What an optimal T2′ certificate looks like

Example 1: BrF at 2.00 Å (singlet), in aug-cc-pVDZ

BrF, with its nuclei 2.00 Å apart along z. We keep 14 electrons in 44 localized RHF/aug-cc-pVDZ orbitals, and freeze 30 core electrons. Filled in Hartree–Fock: 1 = s(Br), 2 = px(Br), 3 = py(Br), 4 = σ(Br–F), 5 = s(F), 6 = px(F), 7 = py(F). Empty: 8 = σ*(Br–F). Outer (empty, and beyond the valence shells): 9–26 = s, s′, px, py, pz, px′, py′, pz′, dxy, dyz, dz², dxz, dx²−y², dxy′, dyz′, dz²′, dxz′, dx²−y²′ on Br; 27–44 = s, s′, px, py, pz, px′, py′, pz′, dxy, dyz, dz², dxz, dx²−y², dxy′, dyz′, dz²′, dxz′, dx²−y²′ on F.

H is the Hamiltonian in these orbitals, defined by its integrals rounded to doubles, and E₀ is its lowest singlet energy, in this finite basis and not the continuum. Energies are in millihartree, measured from the Hartree–Fock energy, rounded to −2671.73937 hartree. Hartree–Fock means the solution that our iterations reach, which need not be the lowest. Bounds are proved, rounding errors included, and other numbers are only computed. The bounds are rounded outwards, and the windows between them come from the printed numbers. A solve can stop short of its optimum, usually by under 0.1 millihartree, so two solves of the same program can differ slightly.

A lower bound L comes from a semidefinite program that writes H − L as a sum of squares, plus terms that vanish at this electron number and spin. The P, Q and G conditions supply the squares O†O in which O is a sum of terms a_p a_q (P), of terms a†_p a†_q (Q), or of terms a†_p a_q and a constant (G). The T2′ condition supplies (C + u)†(C + u) + (C + v)(C + v)†, whose three-body parts cancel. Here C is a sum of cubic terms a†_p a_q a_r, and u and v are sums of single annihilators. We use the doublet part of T2′, in which C has spin ½ and is a sum of terms E_pq a_r, where E_pq = a†_p↑ a_q↑ + a†_p↓ a_q↓. The dual program minimizes the energy over one- and two-electron density matrices that give the vanishing terms a zero mean and no allowed square a negative one. No real state need have these relaxed density matrices. A square's mean is a quadratic form in its coefficients, so each condition says that this form's matrix has no negative eigenvalue. To write it, we normal-order the terms with respect to Hartree–Fock, and count distinct products of spin-orbital operators as orthonormal.

An upper bound comes from a trial state, for which we try two or more choices of orbitals and starting point, suggested by a rough solve with T2′, and keep the most promising. Apart from the bound, we compute the state's second-order perturbation correction, from a random sample of its terms if there are too many to sum. After the rough solve, each solve starts near the trial state's density matrices or from an earlier solution, so a relaxed value that hardly affects the lower bound can stay too close to the trial state's.

A selected-CI trial state of about 2 million determinants in localized orbitals gives E₀ ≤ −371.8, and second-order perturbation theory would lower its energy by 3.4. P, Q and G give E₀ ≥ −474.6, so the window between the bounds is 102.8 wide. Adding T2′ gives E₀ ≥ −378.7, a window of 6.9.

Where the energy is. The pair energy of two occupied orbitals is the mean of the terms of H that move an electron from each into the empty orbitals.
pair (a selection) | in the trial state | relaxed, with P, Q and G | relaxed, with T2′ too
1,3: s(Br), py(Br) | −13.5 | −18.9 | −14.1
2,2: px(Br), px(Br) | −15.1 | −19.7 | −15.7
2,3: px(Br), py(Br) | −21.4 | −22.3 | −22.0
4,4: σ(Br–F), σ(Br–F) | −40.2 | −47.1 | −40.4
4,7: σ(Br–F), py(F) | −30.6 | −34.1 | −31.2
5,5: s(F), s(F) | −11.3 | −21.9 | −11.6
5,6: s(F), px(F) | −18.6 | −23.5 | −19.1
6,6: px(F), px(F) | −19.2 | −24.2 | −19.6
6,7: px(F), py(F) | −32.8 | −35.3 | −33.4

Where the slack is. The certificate isn't unique, since a conserved quantity such as N̂ times an annihilator can be moved between C and u and v. We move all of those out of C, which makes its coefficients traceless. A block's weight is the sum of its squared coefficients, its rank counts its orthogonal squares that weigh over 1 millihartree, and its slack is the mean of its squares in the trial state. The slacks add up to the window, apart from rounding. A spin multiplet of squares counts once in the rank, and in full in the weight. With T2′, the ranks can depend on how many squares our solver starts with, and need not be what the optimum requires. With P, Q and G alone:
block | rank | weight | slack
singlet P | 676 | 71000 | 16.93
triplet P | 591 | 160000 | 15.85
singlet Q | 20 | 2500 | 8.02
triplet Q | 6 | 320 | 1.80
singlet G | 244 | 74000 | 40.45
triplet G | 168 | 37000 | 19.68
With T2′:
block | rank | weight | slack
singlet P | 331 | 25000 | 0.10
triplet P | 280 | 35000 | 0.03
singlet Q | 6 | 310 | 0.09
triplet Q | 0 | under 1 | 0.00
singlet G | 52 | 5400 | 0.71
triplet G | 26 | 490 | 0.00
T2′ | 59 | 120000 | 5.89

Dressed annihilators. The Hartree–Fock state is annihilated by a_s if s is empty and by a†_s if s is filled. So call a_s the leading term of s, in u if s is empty and in v if it is filled. Let Z be the Gram matrix of the T2′ squares' coefficients, shared equally between the two spins, and let W be its block on the leading terms. Column s of Z W⁻¹ defines a square τ_s with the coefficient 1 on the leading term of s and 0 on the other leading terms. Here W is nearly singular, so in forming the τ_s we don't count the leading term of 8. With no repulsion, W could be f − μ on the empty orbitals and μ − f on the filled ones, for the Fock matrix f and a Fermi level μ. The table compares them, for the valence orbitals and one outer orbital of each type. It then gives, in thousandths, the trial state's mean of the leading term's square alone (n_s or 1 − n_s, for one spin), its mean of τ_s, and the mean of τ_s at the relaxed density matrices of P, Q and G, where a negative value is a violation. We start the solver with each W_ss near |f_ss − μ|. We stop it once the bound has settled, so a W_ss that hardly affects the bound can still be well off its optimal value.
orbital (a selection) | f_ss | W_ss | leading term alone | τ_s | τ_s, relaxed
1 s(Br) | −1018 | 528 | 14.8 | 0.39 | −13.7
2 px(Br) | −486 | 68 | 22.2 | 1.37 | 13.5
3 py(Br) | −486 | 68 | 22.2 | 1.37 | 13.5
4 σ(Br–F) | −737 | 294 | 56.0 | 1.38 | −25.1
5 s(F) | −1449 | 842 | 10.1 | 0.32 | −7.5
6 px(F) | −647 | 113 | 15.4 | 0.82 | 7.1
7 py(F) | −647 | 113 | 15.4 | 0.82 | 7.1
8 σ*(Br–F) | −17 | 9 | 62.1 | – | –
9 outer s(Br) | 614 | 615 | 2.7 | 0.10 | −0.4
11 outer px(Br) | 431 | 483 | 3.9 | 0.09 | −0.2
17 outer dxy(Br) | 588 | 622 | 8.0 | 0.14 | −3.2
27 outer s(F) | 1337 | 1213 | 4.4 | 0.09 | −0.5
29 outer px(F) | 719 | 686 | 7.7 | 0.13 | −1.2
35 outer dxy(F) | 2790 | 2602 | 2.3 | 0.04 | −0.9

Off the diagonal:
orbitals (a selection) | f_st | W_st
4,5 (occupied) | −279 | 228
1,4 (occupied) | −126 | 96
3,7 (occupied) | −40 | 34
1,5 (occupied) | −17 | 17
35,40 (empty) | −1719 | −1600
38,43 (empty) | −1690 | −1565
37,42 (empty) | −1624 | −1504
27,28 (empty) | −917 | −805

Double excitations. If the state has the amplitude t on the excitation i↑ j↓ → a↑ b↓, then to first order τ_a needs the term −t E_bj a_i and τ_i the term t E_jb a_a, in order to vanish on it. First-order perturbation theory with the diagonal of f gives t = −(ai|bj)/Δ, where Δ = f_aa + f_bb − f_ii − f_jj. The trial state's counterpart is ⟨a†_a↑ a†_b↓ a_j↓ a_i↑⟩.
i,j → a,b (a selection) | (ai|bj) | Δ | first-order t | trial state | coefficient in τ_a | in τ_i
1,1 → 8,8: s(Br), s(Br) → σ*(Br–F), σ*(Br–F) | 70 | 2002 | −0.035 | −0.040 | – | −0.054
1,2 → 8,20: s(Br), px(Br) → σ*(Br–F), outer dxz(Br) | 60 | 2127 | −0.028 | −0.034 | – | −0.040
1,4 → 8,8: s(Br), σ(Br–F) → σ*(Br–F), σ*(Br–F) | −14 | 1721 | 0.008 | 0.034 | – | 0.031
1,4 → 8,19: s(Br), σ(Br–F) → σ*(Br–F), outer dz²(Br) | 30 | 2501 | −0.012 | −0.020 | – | −0.016
2,2 → 8,8: px(Br), px(Br) → σ*(Br–F), σ*(Br–F) | 21 | 938 | −0.022 | −0.042 | – | −0.094
3,2 → 18,20: py(Br), px(Br) → outer dyz(Br), outer dxz(Br) | 51 | 2252 | −0.023 | −0.025 | 0.027 | −0.026
3,3 → 12,12: py(Br), py(Br) → outer py(Br), outer py(Br) | 50 | 1834 | −0.027 | −0.028 | 0.032 | −0.011
3,3 → 18,18: py(Br), py(Br) → outer dyz(Br), outer dyz(Br) | 73 | 2252 | −0.032 | −0.038 | 0.037 | −0.033
3,3 → 21,21: py(Br), py(Br) → outer dx²−y²(Br), outer dx²−y²(Br) | 74 | 2148 | −0.034 | −0.040 | 0.042 | −0.028
4,4 → 8,8: σ(Br–F), σ(Br–F) → σ*(Br–F), σ*(Br–F) | 167 | 1440 | −0.116 | −0.163 | – | −0.183
4,4 → 8,31: σ(Br–F), σ(Br–F) → σ*(Br–F), outer pz(F) | −63 | 2425 | 0.026 | 0.023 | – | 0.022
4,5 → 8,8: σ(Br–F), s(F) → σ*(Br–F), σ*(Br–F) | −4 | 2152 | 0.002 | 0.031 | – | 0.037
4,6 → 8,29: σ(Br–F), px(F) → σ*(Br–F), outer px(F) | 87 | 2086 | −0.042 | −0.033 | – | −0.042
5,7 → 27,30: s(F), py(F) → outer s(F), outer py(F) | 89 | 4152 | −0.021 | −0.020 | 0.022 | −0.014
6,7 → 29,30: px(F), py(F) → outer px(F), outer py(F) | 91 | 2732 | −0.033 | −0.027 | 0.031 | −0.016
7,7 → 30,30: py(F), py(F) → outer py(F), outer py(F) | 114 | 2732 | −0.042 | −0.037 | 0.042 | −0.023

Other terms. These are the largest coefficients of E_pq a_r in some of the τ_s. Before each we give the integral (sr|pq), to which its product with a†_s contributes.

τ_2, led by px(Br):
p,q,r | (sr|pq) | coefficient
11,11,2: outer px(Br), outer px(Br), px(Br) | 330 | −0.22
8,20,1: σ*(Br–F), outer dxz(Br), s(Br) | 63 | −0.21
1,2,1: s(Br), px(Br), s(Br) | 106 | −0.20
14,14,2: outer px′(Br), outer px′(Br), px(Br) | 248 | −0.19
12,22,1: outer py(Br), outer dxy′(Br), s(Br) | 43 | −0.19
11,26,1: outer px(Br), outer dx²−y²′(Br), s(Br) | 43 | −0.19
7,7,2: py(F), py(F), px(Br) | 240 | 0.18
26,26,2: outer dx²−y²′(Br), outer dx²−y²′(Br), px(Br) | 326 | −0.17

τ_21, led by outer dx²−y²(Br):
p,q,r | (sr|pq) | coefficient
1,2,2: s(Br), px(Br), px(Br) | 76 | 0.07
1,3,3: s(Br), py(Br), py(Br) | −76 | −0.07
2,1,2: px(Br), s(Br), px(Br) | 76 | 0.06
3,1,3: py(Br), s(Br), py(Br) | −76 | −0.06
11,9,2: outer px(Br), outer s(Br), px(Br) | 40 | 0.05
12,9,3: outer py(Br), outer s(Br), py(Br) | −40 | −0.05
21,2,2: outer dx²−y²(Br), px(Br), px(Br) | 74 | 0.04
21,3,3: outer dx²−y²(Br), py(Br), py(Br) | 74 | 0.04

τ_29, led by outer px(F):
p,q,r | (sr|pq) | coefficient
5,5,6: s(F), s(F), px(F) | −206 | −0.06
32,29,29: outer px′(F), outer px(F), outer px(F) | −108 | 0.05
32,29,6: outer px′(F), outer px(F), px(F) | 79 | 0.05
34,31,6: outer pz′(F), outer pz(F), px(F) | 72 | 0.05
33,30,29: outer py′(F), outer py(F), outer px(F) | −102 | 0.05
44,39,29: outer dx²−y²′(F), outer dx²−y²(F), outer px(F) | −58 | 0.04
40,35,29: outer dxy′(F), outer dxy(F), outer px(F) | −58 | 0.04
7,7,6: py(F), py(F), px(F) | −188 | −0.04

How the squares rebuild H. The term a†_s↑ a†_p↓ a_q↓ a_r↑ has the coefficient (sr|pq) in H. The T2′ squares supply it through products of a cubic term with a single operator from u or v, which can carry any of the four indices, and through products of two cubic terms. Up to rounding, the parts in each row add up to the integral.
integral (a selection) | value | single s | single r | single p | single q | two cubic terms | P | Q and G
(1,3|1,3) | 106 | 35 | 4 | 35 | 4 | 1 | 1 | 26
(4,8|4,8) | 167 | 45 | 3 | 45 | 3 | 54 | 1 | 14
(4,38|5,6) | −94 | −4 | −61 | −17 | −1 | −4 | 0 | −8
(5,6|5,6) | 165 | 50 | 6 | 50 | 6 | 6 | 1 | 47
(5,6|39,6) | 121 | 0 | 4 | 85 | 2 | 8 | 0 | 22
(6,39|6,39) | 119 | 2 | 49 | 2 | 49 | 0 | 7 | 11
(7,30|35,40) | 82 | 4 | 29 | 1 | 30 | 9 | 2 | 6
(7,30|36,41) | 82 | 4 | 29 | 0 | 32 | 9 | 2 | 6
(30,33|30,33) | 96 | 6 | 15 | 6 | 15 | 19 | 36 | −1
(31,34|31,34) | 110 | −4 | 14 | −4 | 14 | 21 | 67 | 0

Example 2: the cation CFO⁺ (SMILES O=[C+]F) with its C–F bond stretched to 1.35 Å, in 6-31G*

The definitions and methods carry over from above, with every symbol now referring to this example.

The cation CFO⁺ (SMILES O=[C+]F), with its C–F bond stretched from 1.20 to 1.35 Å. Its nuclei are fixed at these points, in Å:
O 0 0 −1.246
C 0 0 −0.145
F 0 0 1.205
We keep 16 electrons in 39 delocalized RHF/6-31G* orbitals, and freeze 6 core electrons. They are named by their main parts. Filled in Hartree–Fock: 1 = σ(C–F) + s(F), 2 = sp(O) + σ(O–C), 3 = sp(O) − σ(C–F) + s(F), 4 = sp(O) − σ(O–C), 5 = πx(O–C) + px(F), 6 = πy(O–C) + py(F), 7 = πx(O–C) − px(F), 8 = πy(O–C) − py(F). Empty: 9 = πx*(O–C), 10 = πy*(O–C), 11 = σ*(O–C) − σ*(C–F), 12 = σ*(O–C) + σ*(C–F). Outer (empty, and beyond the valence shells): 13–21 = s, px, py, pz, dxy, dyz, dz², dxz, dx²−y² on O; 22–30 = s, px, py, pz, dxy, dyz, dz², dxz, dx²−y² on C; 31–39 = s, px, py, pz, dxy, dyz, dz², dxz, dx²−y² on F.

Energies are in millihartree, measured from the Hartree–Fock energy, rounded to −211.74929 hartree.

A selected-CI trial state of about 1 million determinants in localized orbitals gives E₀ ≤ −474.8, and second-order perturbation theory would lower its energy by 7.8. P, Q and G give E₀ ≥ −599.2, so the window between the bounds is 124.4 wide. Adding T2′ gives E₀ ≥ −487.9, a window of 13.1.

Where the energy is.
pair (a selection) | in the trial state | relaxed, with P, Q and G | relaxed, with T2′ too
2,2 | −9.2 | −16.8 | −9.5
2,7 | −15.7 | −20.8 | −16.3
3,3 | −19.9 | −25.0 | −20.6
3,5 | −23.1 | −29.2 | −24.3
4,4 | −15.2 | −20.8 | −15.9
4,7 | −23.6 | −28.6 | −25.0
5,6 | −18.7 | −22.8 | −19.4
7,7 | −19.1 | −24.7 | −19.8
7,8 | −34.4 | −42.0 | −35.8

Where the slack is. With P, Q and G alone:
block | rank | weight | slack
singlet P | 478 | 57000 | 18.87
triplet P | 377 | 120000 | 16.79
singlet Q | 23 | 2800 | 6.51
triplet Q | 5 | 360 | 1.13
singlet G | 243 | 83000 | 59.02
triplet G | 154 | 40000 | 21.96
With T2′:
block | rank | weight | slack
singlet P | 207 | 15000 | 0.17
triplet P | 154 | 13000 | 0.03
singlet Q | 4 | 210 | 0.04
triplet Q | 0 | under 1 | 0.00
singlet G | 30 | 5900 | 1.56
triplet G | 18 | 460 | 0.00
T2′ | 53 | 110000 | 11.20

Dressed annihilators.
orbital (a selection) | f_ss | W_ss | leading term alone | τ_s | τ_s, relaxed
1 | −2050 | 1148 | 6.9 | 0.22 | −5.7
2 | −1925 | 1034 | 8.8 | 0.29 | −7.1
3 | −1228 | 435 | 22.9 | 0.76 | −11.8
4 | −1127 | 320 | 18.1 | 0.73 | −6.4
5 | −1117 | 307 | 18.5 | 0.75 | −5.8
6 | −1117 | 308 | 18.5 | 0.75 | −5.8
7 | −994 | 230 | 30.7 | 0.92 | −5.2
8 | −994 | 230 | 30.7 | 0.92 | −5.2
9 | −151 | 126 | 33.5 | 1.04 | −13.3
10 | −151 | 126 | 33.5 | 1.04 | −13.3
11 | −95 | 145 | 24.4 | 1.03 | −7.5
12 | 749 | 902 | 8.4 | 0.20 | −2.7
13 | 1872 | 2038 | 2.5 | 0.07 | −0.3
14 | 913 | 1107 | 3.0 | 0.10 | −0.5
17 | 1698 | 1881 | 2.0 | 0.06 | −1.0
22 | 510 | 784 | 1.0 | 0.09 | −0.2
23 | 382 | 683 | 1.1 | 0.10 | 0.0
26 | 1526 | 1726 | 0.9 | 0.06 | −0.6
31 | 2125 | 2265 | 2.9 | 0.08 | −0.5
32 | 1233 | 1413 | 5.6 | 0.11 | −0.7
35 | 1744 | 1950 | 1.8 | 0.06 | −0.7

Off the diagonal:
orbitals (a selection) | f_st | W_st
18,27 (empty) | 580 | 543
13,19 (empty) | 549 | 517
27,36 (empty) | 508 | 476
19,22 (empty) | 441 | 393

Double excitations.
i,j → a,b (a selection) | (ai|bj) | Δ | first-order t | trial state | coefficient in τ_a | in τ_i
1,1 → 11,11 | 93 | 3910 | −0.024 | −0.024 | 0.019 | −0.030
1,3 → 11,11 | −52 | 3088 | 0.017 | 0.021 | −0.020 | 0.018
2,2 → 12,12 | 110 | 5348 | −0.021 | −0.022 | 0.021 | −0.021
3,3 → 11,11 | 124 | 2266 | −0.055 | −0.063 | 0.066 | −0.069
3,6 → 11,10 | −64 | 2099 | 0.030 | 0.033 | −0.032 | 0.036
4,3 → 11,11 | −40 | 2165 | 0.018 | 0.023 | −0.022 | 0.027
4,4 → 11,11 | 40 | 2064 | −0.019 | −0.021 | 0.027 | −0.026
4,4 → 16,16 | 68 | 4186 | −0.016 | −0.020 | 0.021 | −0.014
5,5 → 32,32 | 121 | 4700 | −0.026 | −0.027 | 0.029 | −0.019
5,6 → 9,10 | 50 | 1932 | −0.026 | −0.023 | 0.028 | −0.030
5,6 → 32,33 | 93 | 4700 | −0.020 | −0.019 | 0.021 | −0.014
6,6 → 10,10 | 63 | 1932 | −0.033 | −0.035 | 0.038 | −0.042
6,6 → 11,11 | 28 | 2044 | −0.014 | −0.020 | 0.021 | −0.027
6,8 → 10,10 | 46 | 1809 | −0.025 | −0.029 | 0.031 | −0.027
7,7 → 9,9 | 127 | 1686 | −0.075 | −0.086 | 0.096 | −0.094
8,4 → 10,11 | −44 | 1875 | 0.023 | 0.024 | −0.027 | 0.027
8,7 → 10,9 | 105 | 1686 | −0.062 | −0.061 | 0.073 | −0.070

Other terms.

τ_2:
p,q,r | (sr|pq) | coefficient
12,28,2 | −132 | 0.05
11,12,2 | 134 | −0.04
2,4,4 | 101 | −0.03
10,27,2 | 92 | −0.03
12,12,2 | 697 | −0.03
9,29,2 | 92 | −0.03
2,2,2 | 835 | −0.03
2,7,7 | 96 | −0.03

τ_4:
p,q,r | (sr|pq) | coefficient
16,16,4 | 506 | −0.13
19,19,4 | 675 | −0.12
4,4,4 | 701 | −0.09
13,13,4 | 557 | −0.09
13,16,4 | −93 | 0.09
19,19,11 | −89 | 0.08
18,18,4 | 637 | −0.08
20,20,4 | 637 | −0.08

How the squares rebuild H.
integral (a selection) | value | single s | single r | single p | single q | two cubic terms | P | Q and G
(1,5|31,32) | 93 | 39 | 14 | 7 | 15 | 16 | 0 | 2
(3,4|8,10) | 86 | 9 | 2 | 18 | 9 | 35 | 0 | 14
(3,11|3,11) | 124 | 31 | 10 | 31 | 10 | 22 | 3 | 16
(3,11|6,8) | 87 | 27 | 7 | 10 | 2 | 29 | 0 | 12
(5,7|6,8) | 152 | 21 | 11 | 21 | 11 | 72 | 0 | 17
(6,8|6,8) | 176 | 28 | 15 | 28 | 15 | 67 | 0 | 21
(6,8|11,12) | 98 | 21 | 5 | 0 | 13 | 47 | 0 | 12
(7,9|7,9) | 127 | 24 | 14 | 24 | 14 | 31 | 3 | 17
(11,12|11,12) | 95 | 1 | 24 | 1 | 24 | 32 | 5 | 9
(12,28|12,28) | 90 | −2 | 34 | −2 | 34 | 3 | 19 | 3

Example 3: the molecule CH₂S₂ (SMILES S=CS) with its C–S3 bond stretched to 1.95 Å, in 6-31G*

The definitions and methods carry over from above, with every symbol now referring to this example.

The molecule CH₂S₂ (SMILES S=CS, with its heavy atoms numbered from the left), with its C–S3 bond stretched from 1.73 to 1.95 Å. Its nuclei are fixed at these points, in Å:
S1 −0.127 −1.593 0
C 0.663 −0.181 0
S3 −0.143 1.595 0
H4 1.745 −0.129 0
H5 −1.414 1.185 0
We keep 18 electrons in 43 localized RHF/6-31G* orbitals, and freeze 22 core electrons. Filled in Hartree–Fock: 1 = s(S1), 2 = p(S1), 3 = σ(S1–C), 4 = πz(S1–C), 5 = σ(C–S3), 6 = σ(C–H4), 7 = sp(S3), 8 = pz(S3), 9 = σ(S3–H5). Empty: 10 = σ*(S1–C), 11 = πz*(S1–C), 12 = σ*(C–S3), 13 = σ*(C–H4), 14 = σ*(S3–H5). Outer (empty, and beyond the valence shells): 15–23 = s, px, py, pz, dxy, dyz, dz², dxz, dx²−y² on S1; 24–32 = s, px, py, pz, dxy, dyz, dz², dxz, dx²−y² on C; 33–41 = s, px, py, pz, dxy, dyz, dz², dxz, dx²−y² on S3; 42 = s on H4; 43 = s on H5.

Energies are in millihartree, measured from the Hartree–Fock energy, rounded to −834.00838 hartree.

A selected-CI trial state of about 1 million determinants in localized orbitals gives E₀ ≤ −402.6, and second-order perturbation theory would lower its energy by 18.8. P, Q and G give E₀ ≥ −577.8, so the window between the bounds is 175.2 wide. Adding T2′ gives E₀ ≥ −430.4, a window of 27.8.

Where the energy is.
pair (a selection) | in the trial state | relaxed, with P, Q and G | relaxed, with T2′ too
1,1: s(S1), s(S1) | −14.8 | −24.8 | −16.1
1,2: s(S1), p(S1) | −16.5 | −24.0 | −18.5
3,3: σ(S1–C), σ(S1–C) | −16.0 | −27.3 | −17.4
3,4: σ(S1–C), πz(S1–C) | −23.8 | −31.9 | −25.6
4,4: πz(S1–C), πz(S1–C) | −24.3 | −29.6 | −24.9
5,5: σ(C–S3), σ(C–S3) | −21.1 | −31.0 | −22.2
6,6: σ(C–H4), σ(C–H4) | −22.2 | −31.6 | −23.4
7,7: sp(S3), sp(S3) | −16.4 | −26.8 | −17.9
7,8: sp(S3), pz(S3) | −16.6 | −23.8 | −18.5
9,9: σ(S3–H5), σ(S3–H5) | −19.2 | −27.4 | −20.3

Where the slack is. With P, Q and G alone:
block | rank | weight | slack
singlet P | 577 | 36000 | 27.76
triplet P | 448 | 70000 | 20.34
singlet Q | 27 | 1700 | 8.95
triplet Q | 2 | 77 | 0.57
singlet G | 289 | 54000 | 88.96
triplet G | 170 | 23000 | 28.51
With T2′:
block | rank | weight | slack
singlet P | 161 | 10000 | 0.50
triplet P | 93 | 5200 | 0.03
singlet Q | 2 | 160 | 0.12
triplet Q | 0 | under 1 | 0.00
singlet G | 23 | 4600 | 3.54
triplet G | 2 | 17 | 0.00
T2′ | 46 | 73000 | 23.54

Dressed annihilators. Here W is nearly singular, so in forming the τ_s we don't count the leading term of 11.
orbital (a selection) | f_ss | W_ss | leading term alone | τ_s | τ_s, relaxed
1 s(S1) | −739 | 411 | 16.8 | 1.40 | −15.0
2 p(S1) | −381 | 95 | 20.1 | 3.51 | 21.9
3 σ(S1–C) | −879 | 509 | 18.4 | 1.53 | −16.4
4 πz(S1–C) | −428 | 164 | 52.4 | 2.55 | −22.5
5 σ(C–S3) | −674 | 345 | 27.7 | 2.24 | −20.5
6 σ(C–H4) | −777 | 430 | 15.2 | 1.26 | −9.9
7 sp(S3) | −711 | 386 | 17.4 | 1.51 | −13.3
8 pz(S3) | −406 | 120 | 21.1 | 3.71 | −4.1
9 σ(S3–H5) | −733 | 423 | 16.6 | 1.10 | −11.8
10 σ*(S1–C) | 458 | 339 | 17.0 | 1.30 | −7.3
11 πz*(S1–C) | 89 | 23 | 50.9 | – | –
12 σ*(C–S3) | 228 | 141 | 28.2 | 3.15 | −13.9
13 σ*(C–H4) | 580 | 458 | 10.3 | 0.68 | −3.3
14 σ*(S3–H5) | 359 | 271 | 15.2 | 1.01 | −4.2
15 outer s(S1) | 525 | 449 | 3.2 | 0.37 | −1.0
16 outer px(S1) | 551 | 479 | 4.1 | 0.40 | −0.1
19 outer dxy(S1) | 1279 | 1108 | 4.1 | 0.36 | −2.4
24 outer s(C) | 1234 | 1097 | 1.1 | 0.21 | −0.6
25 outer px(C) | 1000 | 902 | 1.8 | 0.33 | −1.3
28 outer dxy(C) | 2173 | 1971 | 1.7 | 0.21 | −1.3
42 outer s(H4) | 908 | 781 | 1.1 | 0.17 | 0.1

Off the diagonal:
orbitals (a selection) | f_st | W_st
1,3 (occupied) | −197 | 166
7,9 (occupied) | −180 | 156
5,7 (occupied) | −147 | 119
3,6 (occupied) | −123 | 105
13,42 (empty) | 407 | 336
26,28 (empty) | −345 | −323
14,43 (empty) | 318 | 266
32,42 (empty) | 311 | 277

Double excitations.
i,j → a,b (a selection) | (ai|bj) | Δ | first-order t | trial state | coefficient in τ_a | in τ_i
2,2 → 16,16: p(S1), p(S1) → outer px(S1), outer px(S1) | 50 | 1864 | −0.027 | −0.029 | 0.032 | −0.012
3,3 → 10,10: σ(S1–C), σ(S1–C) → σ*(S1–C), σ*(S1–C) | 120 | 2674 | −0.045 | −0.051 | 0.052 | −0.051
3,4 → 10,11: σ(S1–C), πz(S1–C) → σ*(S1–C), πz*(S1–C) | 88 | 1854 | −0.047 | −0.050 | 0.054 | −0.054
4,4 → 11,11: πz(S1–C), πz(S1–C) → πz*(S1–C), πz*(S1–C) | 114 | 1034 | −0.110 | −0.158 | – | −0.165
5,5 → 12,12: σ(C–S3), σ(C–S3) → σ*(C–S3), σ*(C–S3) | 131 | 1804 | −0.073 | −0.095 | 0.099 | −0.100
6,6 → 13,13: σ(C–H4), σ(C–H4) → σ*(C–H4), σ*(C–H4) | 154 | 2714 | −0.057 | −0.074 | 0.070 | −0.061
7,7 → 12,12: sp(S3), sp(S3) → σ*(C–S3), σ*(C–S3) | 44 | 1878 | −0.023 | −0.030 | 0.027 | −0.040
7,7 → 14,14: sp(S3), sp(S3) → σ*(S3–H5), σ*(S3–H5) | 45 | 2140 | −0.021 | −0.031 | 0.032 | −0.036
8,5 → 11,12: pz(S3), σ(C–S3) → πz*(S1–C), σ*(C–S3) | −36 | 1397 | 0.026 | 0.031 | – | 0.046
8,8 → 36,36: pz(S3), pz(S3) → outer pz(S3), outer pz(S3) | 63 | 1884 | −0.033 | −0.037 | 0.040 | −0.018
8,8 → 38,38: pz(S3), pz(S3) → outer dyz(S3), outer dyz(S3) | 74 | 2896 | −0.026 | −0.029 | 0.030 | −0.016
8,8 → 39,39: pz(S3), pz(S3) → outer dz²(S3), outer dz²(S3) | 90 | 3062 | −0.029 | −0.037 | 0.039 | −0.018
8,8 → 40,40: pz(S3), pz(S3) → outer dxz(S3), outer dxz(S3) | 75 | 2830 | −0.027 | −0.029 | 0.031 | −0.012
9,9 → 14,14: σ(S3–H5), σ(S3–H5) → σ*(S3–H5), σ*(S3–H5) | 134 | 2184 | −0.061 | −0.085 | 0.082 | −0.077

Other terms.

τ_2, led by p(S1):
p,q,r | (sr|pq) | coefficient
16,16,2: outer px(S1), outer px(S1), p(S1) | 351 | −0.23
15,15,2: outer s(S1), outer s(S1), p(S1) | 342 | −0.17
23,23,2: outer dx²−y²(S1), outer dx²−y²(S1), p(S1) | 497 | −0.17
19,19,2: outer dxy(S1), outer dxy(S1), p(S1) | 496 | −0.17
2,2,2: p(S1), p(S1), p(S1) | 456 | −0.16
42,42,6: outer s(H4), outer s(H4), σ(C–H4) | −15 | 0.15
17,17,2: outer py(S1), outer py(S1), p(S1) | 321 | −0.15
1,2,1: s(S1), p(S1), s(S1) | 88 | −0.15

τ_7, led by sp(S3):
p,q,r | (sr|pq) | coefficient
7,7,7: sp(S3), sp(S3), sp(S3) | 577 | −0.12
35,35,7: outer py(S3), outer py(S3), sp(S3) | 367 | −0.11
34,34,7: outer px(S3), outer px(S3), sp(S3) | 357 | −0.11
37,37,7: outer dxy(S3), outer dxy(S3), sp(S3) | 531 | −0.10
12,41,7: σ*(C–S3), outer dx²−y²(S3), sp(S3) | −61 | 0.09
41,41,7: outer dx²−y²(S3), outer dx²−y²(S3), sp(S3) | 531 | −0.09
38,38,7: outer dyz(S3), outer dyz(S3), sp(S3) | 533 | −0.09
39,39,7: outer dz²(S3), outer dz²(S3), sp(S3) | 529 | −0.08

τ_10, led by σ*(S1–C):
p,q,r | (sr|pq) | coefficient
1,1,1: s(S1), s(S1), s(S1) | −35 | −0.09
1,1,3: s(S1), s(S1), σ(S1–C) | 77 | 0.06
17,17,1: outer py(S1), outer py(S1), s(S1) | −21 | −0.06
11,4,3: πz*(S1–C), πz(S1–C), σ(S1–C) | 88 | 0.05
10,3,3: σ*(S1–C), σ(S1–C), σ(S1–C) | 120 | 0.05
2,2,3: p(S1), p(S1), σ(S1–C) | 57 | 0.05
19,19,10: outer dxy(S1), outer dxy(S1), σ*(S1–C) | 476 | 0.05
23,23,10: outer dx²−y²(S1), outer dx²−y²(S1), σ*(S1–C) | 471 | 0.05

How the squares rebuild H.
integral (a selection) | value | single s | single r | single p | single q | two cubic terms | P | Q and G
(1,2|1,2) | 88 | 28 | 5 | 28 | 5 | −1 | 1 | 22
(4,11|27,11) | −62 | −11 | 0 | −19 | 1 | −19 | 0 | −14
(6,13|6,13) | 154 | 26 | 37 | 26 | 37 | −1 | 17 | 13
(6,42|13,42) | −72 | −13 | −18 | 1 | −25 | 0 | −17 | −1
(7,8|7,8) | 79 | 24 | 3 | 24 | 3 | −1 | 1 | 25
(7,8|39,8) | 71 | 5 | 5 | 43 | 1 | 5 | 0 | 12
(9,14|9,14) | 134 | 30 | 27 | 30 | 27 | −3 | 12 | 12
(13,42|13,42) | 92 | −3 | −10 | −3 | −10 | −7 | 123 | 0
(14,43|14,43) | 89 | 1 | −1 | 1 | −1 | −5 | 95 | 0